Bounds from the relative motion of a pair: 4 electrons (3 up, 1 down) in a 3D trap at coupling 3/2

In the 3D continuum and in oscillator units, 4 electrons (3 up, 1 down) have H = Σ (pᵢ² + rᵢ²)/2 + Σ 3/(2rᵢⱼ), with six pairs. Bound the lowest energy E.

Final and intermediate bounds are rounded outwards (lower ones down, upper ones up), with their coefficients rounded in the safe direction. Gaps come from the printed bounds.

1. Hall and Post's identity. Σ pᵢ² = ((Σ pᵢ)² + Σ (pᵢ − pⱼ)²)/4, and the same holds for positions. So H is the centre of mass, at 3/2, plus 1/2 of a sum over pairs of h = −∇² + r²/4 + 3/r. Total spin at least 1 makes at least 3·4·2/8 + 1 = 4 of the 6 pairs triplets on average, and those are odd in r. Odd levels lie higher, so that least number is the worst case.

2. The pair. If φu > 0 and Q = r(h − ε)(φu)/φ ≥ 0, then h ≥ ε at that angular momentum, by Barta's inequality. The polynomial u is the series solution of Q = 0, cut off and rounded down.
Even pairs are lowest at ℓ = 0.
ε = 3.29, φ = exp(−0.205r²): Q = −ru″ − (2 − 0.82r²)u′ + (3 − 2.06r + 0.0819r³)u.
Then u = 1 + 1.5r gives Q ≥ 2.44r − 1.86r² + 0.0819r³ + 0.122r⁴ ≥ r(r − 2.042)²(0.58014 + 0.122r), term by term.
Odd pairs are lowest at ℓ = 1.
ε = 3.92, φ = r·exp(−0.235r²): Q = −ru″ − (4 − 0.94r²)u′ + (3 − 1.57r + 0.0291r³)u.
Then u = 1 + 0.75r gives Q ≥ 0.68r − 0.473r² + 0.0291r³ + 0.0218r⁴ ≥ r(r − 2.29)²(0.1289 + 0.0218r), term by term.
Hence E ≥ 3/2 + 3.29 + 2·3.92 = 12.63.

3. A trial state. Fill the unit oscillator's orbitals, labelled by Cartesian quanta: (0,0,0) (1,0,0) (0,1,0) for spin up; (0,0,0) for spin down. The pair distribution follows from the form factors ⟨a|e^(ik·r)|b⟩, quoted without e^(−x/2), where x = k²/2. Each mode contributes the Laguerre polynomial Lₙ(y) on the diagonal, and the squared modulus (m!/n!)y^(n−m)[Lₘ^(n−m)(y)]² between m < n quanta, with y half the square of that component of k. The squared form factors between different orbitals average to x/3 for (0,0,0)(1,0,0), (0,0,0)(0,1,0); x²/15 for (1,0,0)(0,1,0).
Averaged over directions, the square of the diagonal form factors' sum is 16 − 16x/3 + 8x²/15.
Exchange removes the sum of all squared moduli, 3 + 8x²/15 (spin up) and 1 (spin down).
Halving the rest, Σ⟨e^(ik·rᵢⱼ)⟩ = (6 − 8x/3)e^(−x). By Fourier transformation, xʲe^(−x) adds to ⟨rˢ⟩ the Gaussian's value times (−s/2)(1 − s/2)…(j − 1 − s/2).
In Σ⟨1/rᵢⱼ⟩ the powers of x count as 1, 1/2 times √(2/π), which gives (6 − 4/3)·√(2/π) ≤ 3.7235.
No particle can lose a quantum, so the centre of mass is in its ground state, and the relative motion has the oscillator energy 2 + 9/2 = 13/2, half of it kinetic.

4. The upper bound. Stretching only the relative coordinates by t gives ⟨H⟩ ≤ 3/2 + 13/(4t²) + 13t²/4 + 5.5853/t. At t = 1.2, E ≤ 13.092.

Result: 12.63 ≤ E ≤ 13.092. The gap is 9.1% of the trial energy's rise above the free level, 13.092 − 8 = 5.092. The pair's numerical solution, which guided each ε, would raise 12.63 to 12.833 (uncertified).

Second case. 4 electrons (3 up, 1 down) have H = Σ (pᵢ² + rᵢ²)/2 + Σ 5/(2rᵢⱼ), with six pairs.

1. Hall and Post's identity. Σ pᵢ² = ((Σ pᵢ)² + Σ (pᵢ − pⱼ)²)/4, and the same holds for positions. So H is the centre of mass, at 3/2, plus 1/2 of a sum over pairs of h = −∇² + r²/4 + 5/r. Total spin at least 1 makes at least 3·4·2/8 + 1 = 4 of the 6 pairs triplets on average, and those are odd in r.

2. The pair.
Even pairs are lowest at ℓ = 0.
ε = 4.13, φ = exp(−0.16r²): Q = −ru″ − (2 − 0.64r²)u′ + (5 − 3.17r + 0.1476r³)u.
Then u = 1 + 2.5r gives Q ≥ 9.33r − 6.33r² + 0.147r³ + 0.369r⁴ ≥ r(r − 2.263)²(1.8170 + 0.369r), term by term.
ε = 4.34, φ = exp(−0.23r²): Q = −ru″ − (2 − 0.92r²)u′ + (5 − 2.96r + 0.0384r³)u.
Then u = 1 + 2.5r + 1.59r² gives Q ≥ 2.85r² − 1.743r³ + 0.096r⁴ + 0.06105r⁵ ≥ r²(r − 2.61)²(0.4146 + 0.06105r), term by term.
Odd pairs are lowest at ℓ = 1.
ε = 4.70, φ = r·exp(−0.21r²): Q = −ru″ − (4 − 0.84r²)u′ + (5 − 2.6r + 0.0736r³)u.
Then u = 1 + 1.25r gives Q ≥ 3.65r − 2.2r² + 0.0736r³ + 0.092r⁴ ≥ r(r − 2.57)²(0.5464 + 0.092r), term by term.
ε = 4.807, φ = r·exp(−0.245r²): Q = −ru″ − (4 − 0.98r²)u′ + (5 − 2.357r + 0.0099r³)u.
Then u = 1 + 1.25r + 0.3893r² gives Q ≥ 0.22525r² − 0.14466r³ + 0.012375r⁴ + 0.0038540r⁵ ≥ r²(r − 2.626)²(0.032616 + 0.0038540r), term by term.
The first polynomials give E ≥ 3/2 + 4.13 + 2·4.70 = 15.03, and the last E ≥ 3/2 + 4.34 + 2·4.807 = 15.454.

3. A trial state. As in the last case.

4. The upper bound. Stretching only the relative coordinates by t gives ⟨H⟩ ≤ 3/2 + 13/(4t²) + 13t²/4 + 9.3088/t. At t = 1.3, E ≤ 16.077.

Result: 15.454 ≤ E ≤ 16.077. Relative to the trial energy's rise above the free level, 16.077 − 8 = 8.077, the gaps are 13.0% (first polynomial) and 7.7% (last polynomial). The pair's numerical solution would raise 15.454 to 15.526 (uncertified).

Third case. 4 electrons (3 up, 1 down) have H = Σ (pᵢ² + rᵢ²)/2 + Σ 7/(2rᵢⱼ), with six pairs.

1. Hall and Post's identity. Σ pᵢ² = ((Σ pᵢ)² + Σ (pᵢ − pⱼ)²)/4, and the same holds for positions. So H is the centre of mass, at 3/2, plus 1/2 of a sum over pairs of h = −∇² + r²/4 + 7/r. Total spin at least 1 makes at least 3·4·2/8 + 1 = 4 of the 6 pairs triplets on average, and those are odd in r.

2. The pair.
Even pairs are lowest at ℓ = 0.
ε = 4.9, φ = exp(−0.14r²): Q = −ru″ − (2 − 0.56r²)u′ + (7 − 4.06r + 0.1716r³)u.
Then u = 1 + 3.5r gives Q ≥ 20.4r − 12.3r² + 0.171r³ + 0.600r⁴ ≥ r(r − 2.521)²(3.1962 + 0.600r), term by term.
ε = 5.14, φ = exp(−0.205r²): Q = −ru″ − (2 − 0.82r²)u′ + (7 − 3.91r + 0.0819r³)u.
Then u = 1 + 3.5r + 3.43r² gives Q ≥ 0.01r + 13.19r² − 7.705r³ + 0.2866r⁴ + 0.2809r⁵ ≥ r²(r − 2.703)²(1.8051 + 0.2809r), term by term.
ε = 5.239, φ = exp(−0.24r²): Q = −ru″ − (2 − 0.96r²)u′ + (7 − 3.799r + 0.0196r³)u.
Then u = 1 + 3.5r + 3.450r² + 1.184r³ gives Q ≥ 0.001r + 0.0055r² + 1.8250r³ − 1.0195r⁴ + 0.06762r⁵ + 0.023206r⁶ ≥ r³(r − 2.977)²(0.20578 + 0.023206r), term by term.
Odd pairs are lowest at ℓ = 1.
ε = 5.40, φ = r·exp(−0.185r²): Q = −ru″ − (4 − 0.74r²)u′ + (7 − 3.55r + 0.1131r³)u.
Then u = 1 + 1.7r gives Q ≥ 0.2 + 8.35r − 4.78r² + 0.113r³ + 0.192r⁴ ≥ r(r − 2.692)²(1.1467 + 0.192r), term by term.
ε = 5.55, φ = r·exp(−0.225r²): Q = −ru″ − (4 − 0.9r²)u′ + (7 − 3.3r + 0.0475r³)u.
Then u = 1 + 1.75r + 0.895r² gives Q ≥ 2.065r² − 1.295r³ + 0.08312r⁴ + 0.04251r⁵ ≥ r²(r − 2.601)²(0.30425 + 0.04251r), term by term.
The first polynomials give E ≥ 3/2 + 4.9 + 2·5.40 = 17.2, and the last E ≥ 3/2 + 5.239 + 2·5.55 = 17.839.

3. A trial state. As in the last case.

4. The upper bound. Stretching only the relative coordinates by t gives ⟨H⟩ ≤ 3/2 + 13/(4t²) + 13t²/4 + 13.033/t. At t = 1.4, E ≤ 18.838.

Result: 17.839 ≤ E ≤ 18.838. Relative to the trial energy's rise above the free level, 18.838 − 8 = 10.838, the gaps are 15.1% (first polynomial) and 9.2% (last polynomial). The pair's numerical solution would raise 17.839 to 17.970 (uncertified).